Slowest relaxation of exchange of quanta between equally spaced levels

N particles react by
A + C ⇌ 2B, k = 9 forward, 1 back
A + D ⇌ B + C, k = 3 forward, 1 back
A + E ⇌ B + D, k = 3 forward, 1 back
A + E ⇌ 2C, k = 2 forward, 2 back
B + D ⇌ 2C, k = 2 forward, 6 back
B + E ⇌ C + D, k = 1 forward, 3 back
C + E ⇌ 2D, k = 2 forward, 2 back
at rates k·nn′/N, or k·n(n − 1)/N for like reactants. Bound the master equation's least nonzero decay rate Δ, over all compositions, as N → ∞.

All bounds are rounded outwards (lower ones down, upper ones up). The percentage width comes from the printed bounds.

Write dp/dt = −Hp/N. Detailed balance holds at A:B:C:D:E = 1:3:1:1:1, so H is similar to a sum of positive terms hᵢⱼ, one for each pair of particles. It conserves n(B) + 2n(C) + 3n(D) + 4n(E). Two particles: H = [[9,−2], [−9,2]] on AC,BB; H = [[3,−1], [−3,1]] on AD,BC; H = [[5,−1,−4], [−3,3,−12], [−2,−2,16]] on AE,BD,CC; H = [[1,−3], [−1,3]] on BE,CD; H = [[2,−4], [−2,4]] on CE,DD; and H = 0 on any other pair. So a pair term has norm 18.

Upper bounds. The fractions obey a′ = −9ac − 3ad − 5ae + b² + bc + bd + 2c², b′ = 18ac + 3ad + 3ae − 2b² − bc − 3bd − be + 6c² + 3cd, c′ = −9ac + 3ad + 4ae + b² − bc + 4bd + be − 16c² − 3cd − 2ce + 2d², d′ = −3ad + 3ae + bc − 3bd + be + 6c² − 3cd + 4ce − 4d², e′ = −5ae + bd − be + 2c² + 3cd − 2ce + 2d². Near an equilibrium, linear observables are eigenfunctions up to an error of order 1/√N, so each nonzero eigenvalue x of the linearized dynamics is at least Δ. Among the species present, its matrix is minus the Jacobian. For absent species it is instead minus the rate matrix of one such particle in that background, which counts as lost when a reaction leaves two of them. A search for equilibria with low x gave these examples. By composition A:B:C:D:E,
1:0:0:0:0 has [[0,0,0,0,0], [0,0,0,0,0], [0,0,9,0,0], [0,0,0,3,0], [0,0,0,0,5]], x²(x − 3)(x − 5)(x − 9) = 0, so Δ ≤ 3.
0:0:0:0:1 has [[5,0,0,0,0], [0,1,0,0,0], [0,0,2,0,0], [0,0,0,0,0], [0,0,0,0,0]], x²(x − 1)(x − 2)(x − 5) = 0, so Δ ≤ 1.
1:18:36:216:1296 has [[7452,−288,−153,−15,5], [−5184,2052,−1080,−57,15], [−5508,−2160,4419,−831,50], [−3240,−684,−4986,1893,−165], [6480,1080,1800,−990,95]]/1567, so Δ ≤ 1.362.
1:3:1:1:1 has [[17,−8,2,0,5], [−24,17,−30,3,0], [2,−10,49,−16,−5], [0,1,−16,23,−10], [5,0,−5,−10,10]]/7, x²(7x − 25)(49x² − 637x + 1744) = 0, so Δ ≤ 25/7.
1:6:4:8:16 has [[140,−24,−13,−3,5], [−144,68,−84,3,3], [−52,−56,199,−47,−2], [−24,4,−94,97,−25], [80,8,−8,−50,19]]/35, x²(6125x³ − 91525x² + 424695x − 602719) = 0, so Δ ≤ 2.744.

Lower bounds. H² sums products of pair terms that coincide (≥ 0), share one particle (T) or are disjoint (R ≥ 0). If T + tR ≥ κH for n particles and some fixed t, averaging over the n-subsets of N particles gives T + tR(n − 3)/(N − 3) ≥ κH(N − 2)/(n − 2). For large N the left side is at most H², so Δ ≥ κ/(n − 2). For n = 3, κ is the least generalized eigenvalue away from the zero mode. On the classes of connected states on which H acts:
AAC,ABB: H = [[18,−2], [−18,2]], T = [[162,−18], [−162,18]], κ = 9
AAD,ABC,BBB: H = [[6,−1,0], [−6,10,−6], [0,−9,6]], T = [[18,−12,6], [−72,57,−30], [54,−45,24]], κ² − 7κ + 3 = 0, κ = (7 − √37)/2
AAE,ABD,ACC,BBC: H = [[10,−1,−4,0], [−6,6,−12,−2], [−4,−2,34,−2], [0,−3,−18,4]], T = [[50,−8,−92,10], [−48,24,−204,12], [−92,−34,746,−50], [90,18,−450,28]], 13κ³ − 339κ² + 1038κ + 2236 = 0, κ = −1.440
ABE,ACD,BBD,BCC: H = [[6,−3,−2,−4], [−1,15,−2,−2], [−3,−9,8,−12], [−2,−3,−4,18]], T = [[13,−21,−6,6], [−7,129,−14,−30], [−9,−63,42,−66], [3,−45,−22,90]], 77κ³ − 1233κ² + 5646κ − 6756 = 0, κ = 1.873
ACE,ADD,BBE,BCD,CCC: H = [[16,−4,−2,−1,−12], [−2,10,0,−1,0], [−9,0,4,−3,0], [−3,−6,−2,7,−36], [−2,0,0,−2,48]], T = [[162,−74,−16,11,−516], [−37,66,6,−11,60], [−72,54,10,−12,216], [33,−66,−8,84,−1296], [−86,20,8,−72,1536]], 68κ⁴ − 3273κ³ + 38837κ² − 138937κ + 64224 = 0, κ = 0.5401
ADE,BCE,BDD,CCD: H = [[8,−1,−2,−4], [−3,4,−4,−6], [−3,−2,10,−12], [−2,−1,−4,22]], T = [[33,0,−16,−18], [0,13,−2,−72], [−24,−1,66,−144], [−9,−12,−48,234]], 89κ³ − 1640κ² + 8353κ − 11628 = 0, κ = 2.304
AEE,BDE,CCE,CDD: H = [[10,−1,−4,0], [−6,4,−12,−6], [−4,−2,20,−4], [0,−1,−4,10]], T = [[50,−6,−36,22], [−36,12,−24,−12], [−36,−4,144,−84], [22,−2,−84,74]], 35κ³ − 590κ² + 2616κ − 3072 = 0, κ = 1.889
BEE,CDE,DDD: H = [[2,−3,0], [−2,5,−12], [0,−2,12]], T = [[2,−9,36], [−6,31,−132], [4,−22,96]], κ² − 9κ + 2 = 0, κ = (9 − √73)/2
CEE,DDE: H = [[4,−4], [−4,4]], T = [[8,−8], [−8,8]], κ = 2
That proves nothing.
For n = 4, t = 1, κ is the least generalized eigenvalue away from the zero mode. On the worst classes of connected states on which H acts:
AAAE,AABD,AACC,ABBC,BBBB: H = [[15,−1,−4,0,0], [−9,9,−12,−2,0], [−6,−2,52,−2,0], [0,−6,−36,13,−12], [0,0,0,−9,12]], T + R = [[150,−16,−184,10,0], [−144,66,−408,−12,24], [−276,−68,2140,−104,24], [270,−36,−1872,232,−168], [0,54,324,−126,120]], 9κ⁴ − 573κ³ + 9310κ² − 44252κ − 2564 = 0, κ = −0.05725
AABE,AACD,ABBD,ABCC,BBBC: H = [[11,−3,−2,−4,0], [−1,27,−2,−2,0], [−6,−18,11,−12,−3], [−4,−6,−4,36,−6], [0,0,−3,−18,9]], T + R = [[76,−42,−22,−86,30], [−14,546,−44,−90,18], [−66,−396,120,−234,24], [−86,−270,−78,986,−192], [90,162,24,−576,120]], 537κ⁴ − 30313κ³ + 518115κ² − 2563616κ − 79188 = 0, κ = −0.03070
BEEE,CDEE,DDDE: H = [[3,−3,0], [−3,7,−12], [0,−4,12]], T + R = [[6,−18,36], [−18,70,−156], [12,−52,120]], κ² − 12κ + 8 = 0, κ = 6 − 2√7
That proves nothing.

Lower bounds on Δ as n grows. Knabe's version uses only the n-particle gap ε and the pair term's norm, and the other columns are κ/(n − 2):
n | largest matrix | gap ε of H ≥ | Knabe (ε − 18)/(n − 2) | t = 0 | t = 1 | t = 100 | seconds
3 | 5 | 4.376 | none | fails (≈ −1.4) | fails (≈ −1.4) | fails (≈ −1.4) | 0.04
4 | 8 | 4.917 | none | fails (≈ −0.16) | fails (≈ −0.029) | 0.0413 | 0.07
5 | 12 | 5.553 | none | 0.216 | 0.306 | 0.438 | 0.1
7 | 24 | 7 | none | 0.547 | 0.547 | 0.547 | 0.3
10 | 55 | 9.416 | none | 0.643 | 0.643 | 0.643 | 0.5
15 | 150 | 13.77 | none | 0.732 | 0.732 | 0.732 | 2

So 0.732 ≤ Δ ≤ 1, a width of 27% of the upper bound. A worst state (uncertified) at n = 15, t = 100 has mean composition ≈0:6:≈0:2:92%, against 0:0:0:0:100% for the best equilibrium above.